Exact dimer ground states of a spin-½ chain with one dimer and a lone spin per cell

Each cell n ∈ ℤ has spins aₙ, bₙ and cₙ of length ½ (ħ = 1), in that order. With Tₙ = aₙ + bₙ,

H = D + λV, D = Σₙ 0.5 Tₙ², V = Σₙ [aₙ·Tₙ₊₁ + 2 cₙ·Tₙ₊₁ + cₙ·Tₙ + aₙ₊₁·Tₙ].

Singlets on these dimers have energy 0. Bracket the range −λ₋ ≤ λ ≤ λ₊ in which no state is lower.

Bounds are rounded outwards (lower ones down, upper ones up). Percentages come from the printed bounds.

If C is a spin, or a sum of spins, outside a dimer of total spin T, and has length at most ℓ, then −r T²/2 ≤ C·T ≤ ℓ T²/2, with r = 1 for ℓ = ½ and ℓ + 1 otherwise, the triplet being the worst case. H ≥ 0 as long as each dimer's term in D pays for its terms in λV.

For λ > 0, the terms of V, grouped by dimer, obey (aₙ₋₁ + cₙ₋₁ + cₙ + aₙ₊₁)·Tₙ + cₙ₋₁·Tₙ ≥ −(3 + 1) Tₙ²/2, so λ₊ ≥ 1/4. H is also the sum of the translates of

0.03 T₁² + 0.39 T₂² + 0.08 T₃² + λ[0.62 a₁·T₂ + 0.38 a₂·T₃ + 1.58 c₁·T₂ + 0.42 c₂·T₃ + 0.08 c₁·T₁ + 0.84 c₂·T₂ + 0.08 c₃·T₃ + 0.32 a₂·T₁ + 0.68 a₃·T₂],

which on a₁…c₃ first turns negative at |λ| = 0.2633 for total spin ½, 0.2681 for 3/2, 0.3200 for 5/2 and 0.9242 for 7/2 (and no sooner for any other), so λ₊ ≥ 0.263.

Any state with ⟨λV⟩ < 0 wins once |λ| > ⟨D⟩/|⟨V⟩|. Trial states that gained little or nothing are left out. As a product state that repeats every two cells, couple a₁ with a₂ to a singlet, so that ⟨a₁·a₂⟩ = −3/4; likewise c₁ with b₂; likewise c₂ with b₃. Per cell this has ⟨D⟩ = 3/4 and ⟨V⟩ = −9/4, so λ₊ ≤ 1/3. The best state of a finite run, with singlets and unpolarized lone spins elsewhere, gives λ₊ ≤ 0.3038 on c₁…b₃ (total spin 0), 0.2974 on c₁…c₃ (½), 0.2934 on a₁…b₃ (0), 0.2879 on c₁…b₄ (½), 0.2855 on c₁…c₄ (1), 0.2843 on a₁…b₄ (½) and 0.2823 on c₁…b₅ (1). Matrix-product states of bond dimension χ give λ₊ ≤ 0.3150/1.1260 ≤ 0.2798 (χ = 8) and 0.2907/1.0451 ≤ 0.2782 (χ = 16). Sharing each term among its copies in a cluster, equally or optimally, gives these lower bounds on λ₊:

best cluster tried of each length | equal shares | optimized | short of 0.2782 by | time
a₁…b₂ | 0.215 | 0.233 | 16% | 0.02 s
c₁…b₃ | 0.215 | 0.233 | 16% | 0.03 s
a₁…a₃ | 0.175 | 0.259 | 6.9% | 0.04 s
a₁…b₃ | 0.195 | 0.262 | 5.8% | 0.06 s
a₁…c₃ | 0.205 | 0.263 | 5.5% | 0.09 s
a₁…a₄ | 0.208 | 0.2691 | 3.3% | 0.2 s
c₁…a₅ | 0.256 | 0.2697 | 3.1% | 0.6 s
c₁…b₅ | 0.242 | 0.2702 | 2.9% | 3 s

So 0.2702 ≤ λ₊ ≤ 0.2782. The lower bound comes from the row c₁…b₅, and the upper from the state with χ = 16, by separate certificates that are not printed.

For λ < 0, the terms of −V, grouped by dimer, obey −(aₙ₋₁ + cₙ₋₁ + cₙ + aₙ₊₁)·Tₙ − cₙ₋₁·Tₙ ≥ −(2 + 1/2) Tₙ²/2, so λ₋ ≥ 2/5.

As a product state that repeats every cell, point a₁, b₁, c₁ up. Per cell this has ⟨D⟩ = 1 and ⟨V⟩ = 5/2, so λ₋ ≤ 2/5. So λ₋ = 2/5 exactly.